Weighted Anderson clusters for a spin-(½, 3/2) Heisenberg strip with two sites and one square per cell

Each cell n ∈ ℤ has spins aₙ and bₙ of lengths ½ and 3/2 (ħ = 1), and

H = Σₙ [aₙ·bₙ + bₙ·aₙ₊₂ + aₙ·aₙ₊₁].

Bound the ground-state energy per cell, e, by sharing each coupling among its copies in a finite cluster, equally and then optimally.

Gaps and percentage ranges come from the printed, rounded bounds, and the ranges are rounded outwards (lower ends down, upper ends up).

If the translates of K add up to H, then e is at least K's lowest level. All bounds are verified and rounded outwards. On the consecutive sites b₁, a₂, b₂, a₃ (written b₁…a₃), equal shares give

K = a₂·b₂ + b₁·a₃ + a₂·a₃.

For total spin 0, with b₁ + a₂ of length 1 or 2, the matrix is [[9/8, √15/8], [√15/8, −21/8]]. The sectors of K begin at −(3 + 2√15)/4 ≈ −2.6865 for total spin 0 (2 multiplets), −2.632 for 1 (4), −2.506 for 2 (4), −1.073 for 3 (3) and 1.75 for 4 (1). So e ≥ −2.687.

On b₁…b₃, equal shares give

K = (1/2) (a₂·b₂ + a₃·b₃) + b₁·a₃ + a₂·a₃.

The lowest sectors of K begin at −2.061 for total spin ½ (8 multiplets), −2.3711 for 3/2 (13), −2.302 for 5/2 (12) and −2.183 for 7/2 (8). So e ≥ −2.372.

The lowest multiplet has ⟨a₂·b₂⟩ = −1.19 and ⟨a₃·b₃⟩ = −0.79. To first order, moving part of a positive coupling to a copy with a higher mean raises the level. Optimizing and rounding gives

K = a₃·b₃ + b₁·a₃ + a₂·a₃.

For total spin 9/2, with b₁ + a₂, b₁ + a₂ + b₂ and b₁ + a₂ + b₂ + a₃ of lengths (1, 5/2, 3), (2, 5/2, 3), (2, 7/2, 3) or (2, 7/2, 4), the matrix is [[5/4, 0, 0, 0], [0, 43/28, −2√6/7, 0], [0, −2√6/7, −207/112, √231/16], [0, 0, √231/16, 17/16]]. The lowest sectors of K begin at −2.25 for total spin 3/2, −2.25 for 5/2, −2.25 for 7/2 and −2.25 for 9/2. So e ≥ −2.25. These shares leave b₂ out altogether.

Matrix-product states of bond dimension χ give e ≤ −1.982 (χ = 2), −2.151 (χ = 4), −2.157 (χ = 8), −2.160 (χ = 16) and −2.161 (χ = 32 to 48). For 7 of the 11 clusters tried, picked by their results, the table has the lower bound with equal shares, that level's total spin, and the bound with optimized shares. A gap is the distance to −2.161 as a fraction of |e| ≈ 2.161.

cluster | spins | states | equal shares | total spin | gap | optimized | gap | time
b₁…a₃ | 4 | 64 | −2.687 | 0 | 24% | −2.687 | 24% | 0.01 s
b₁…b₃ | 5 | 256 | −2.372 | 3/2 | 9.8% | −2.25 | 4.1% | 0.05 s
b₁…a₄ | 6 | 512 | −2.406 | 2 | 11% | −2.217 | 2.6% | 0.1 s
a₁…a₄ | 7 | 1024 | −2.434 | 3/2 | 13% | −2.216 | 2.5% | 0.2 s
a₁…b₄ | 8 | 4096 | −2.332 | 0 | 7.9% | −2.215 | 2.5% | 0.8 s
a₁…a₅ | 9 | 8192 | −2.355 | ½ | 9.0% | −2.211 | 2.3% | 2 s
b₁…b₅ | 9 | 16384 | −2.247 | 3/2 | 4.0% | −2.200 | 1.8% | 1 s

So −2.200 ≤ e ≤ −2.161. The lower bound comes from the row b₁…b₅, whose shares are listed below. Optimized, b₁…a₄ already beats the −2.247 of nine spins with equal shares. On a₁…a₄ optimizing gains 0.218. With the rest kept equal, reweighting aₙ·bₙ alone recovers 24% of the unrounded gain; bₙ·aₙ₊₂ alone, 19%; aₙ·aₙ₊₁ alone, 1% (separate gains need not add up).

On b₁…b₅, the rounded shares below, listed from left to right, prove e ≥ −2.200. At the optimum, some state of the lowest level gives all copies of a term one mean. The means are uncertified.

term | copies' means at equal shares | new shares | common mean at the optimum | trial state
aₙ·bₙ | −1.18, −0.87, −0.91, −0.92 | 0.02, 0.48, 0.32, 0.18 | −0.971 | −0.960
bₙ·aₙ₊₂ | −1.03, −1.00, −1.04 | 0.46, 0.34, 0.2 | −0.975 | −0.960
aₙ·aₙ₊₁ | −0.26, −0.25, −0.24 | 0.24, 0.46, 0.3 | −0.254 | −0.241

The classical energy is −1.75, so fluctuations deepen it by 23.4 to 25.8%. Linear spin-wave theory gives −2.1469, above [−2.200, −2.161].

With coupling J on aₙ·aₙ₊₁, the cluster b₁…b₃ has these rounded best shares. The upper bounds use χ ≤ 16.

J | equal-share bound | shares of aₙ·bₙ | e ≥ | e ≤
0.25 | −2.208 | 0, 1 | −2.050 | −2.004
0.5 | −2.252 | 0, 1 | −2.108 | −2.050
1.5 | −2.529 | 0, 1 | −2.428 | −2.289
2 | −2.723 | 0, 1 | −2.638 | −2.433